A stack of three layers of electrons and holes

Fermions with the Coulomb interaction fill parallel planes, each with density 1/(πr_s²) and a neutralizing background in that plane, with no tunnelling. In Hartree units, we bound the ground-state energy per particle, ε, for d = 1, 2 and 5.

Layer | Height z | Charge | r_s | Flavours | Principal masses
1 | 0 | −1 | 4 | 2 | 1, 4
2 | d | −1 | 1.5 | 2 | 1, 2
3 | 3d | 1 | 4 | 2 | 1

Bounds on ε are rounded outwards (lower ones down, upper ones up). Gaps and the trial's gain come from the printed numbers.

A layer with ν flavours has kinetic energy at least t = 1/(ν m r_s²), and its Fermi sea has the exchange energy −8/(3π√ν r_s), with m the masses' geometric mean and exchange reduced by the ellipse. From above, each layer is independently a sea, a polarized sea or a crystal (a polarized determinant of Gaussians on a triangular lattice). Let x be its share of the particles.

Layer | Share x | t | Exchange | Best state | Kinetic | Potential
1 | 9/82 | 0.0156 | −0.146 | crystal | 0.0495 | −0.2296
2 | 64/82 | 0.1571 | −0.397 | polarized | 0.3143 | −0.5617
3 | 9/82 | 0.0312 | −0.150 | crystal | 0.0787 | −0.2292
So Σxt = 0.1278 and ε ≤ −0.229.

From below (Onsager, Lieb–Narnhofer), smear each charge of layer i, and its background, over a ball of radius Rᵢ, and let zᵢⱼ be the layers' distances. By Newton's theorem that can only lower repulsion, and leaves attraction alone if Rᵢ + Rⱼ ≤ zᵢⱼ. The smeared energy is positive, once the self-energies 3x/(5R) are added. A sheet's potential is −2πn|z|, so unsmearing the backgrounds costs xᵢ⟨|zᵢⱼ + h − h′| − zᵢⱼ⟩/r_s,j² for each ordered pair of layers, h and h′ being heights in their balls. Within a layer that's 18xR/(35r_s²). For hollow shells 3/5 and 18/35 become 1/2 and 2/3.

d = 1 | 1 | 2 | 3
R | 1.78 | 1.24 | 0.76
R/r_s | 0.45 | 0.83 | 0.19
self-energy | 0.0370 | 0.3777 | 0.0866
own background | 0.0063 | 0.2212 | 0.0027
Opposite charges about touch for 2–3 (1.24 + 0.76 ≤ 2). The overlap 1–2 (1.78 + 1.24 > 1) costs 0.0147. So ε ≥ 0.1278 − 0.5013 − 0.2302 − 0.0147, which certifies −0.619.

d = 2 | 1 | 2 | 3
R | 2.39 | 1.56 | 2.44
R/r_s | 0.60 | 1.0 | 0.61
self-energy | 0.0276 | 0.3002 | 0.0270
own background | 0.0084 | 0.2783 | 0.0086
Opposite charges about touch for 2–3 (1.56 + 2.44 ≤ 4). The overlap 1–2 (2.39 + 1.56 > 2) costs 0.0050. So ε ≥ 0.1278 − 0.3548 − 0.2953 − 0.0050, which certifies −0.528.

d = 5 | 1 | 2 | 3
R | 4.23 | 1.62 | 4.32
R/r_s | 1.1 | 1.1 | 1.1
self-energy | 0.0156 | 0.2891 | 0.0152
own background | 0.0149 | 0.2890 | 0.0152
The overlap 1–2 costs less than 0.0001. So ε ≥ 0.1278 − 0.3199 − 0.3191 − 0.0001, which certifies −0.512.

ε ≥ | d = 1 | d = 2 | d = 5
equal shells | −0.621 (R = 1) | −0.569 (R = 1.4) | −0.566 (R = 1.44)
unequal shells | −0.610 | −0.549 | −0.537
unequal balls | −0.619 | −0.528 | −0.512
best gap/0.357, the trial's gain over Σxt | 107% | 84% | 79%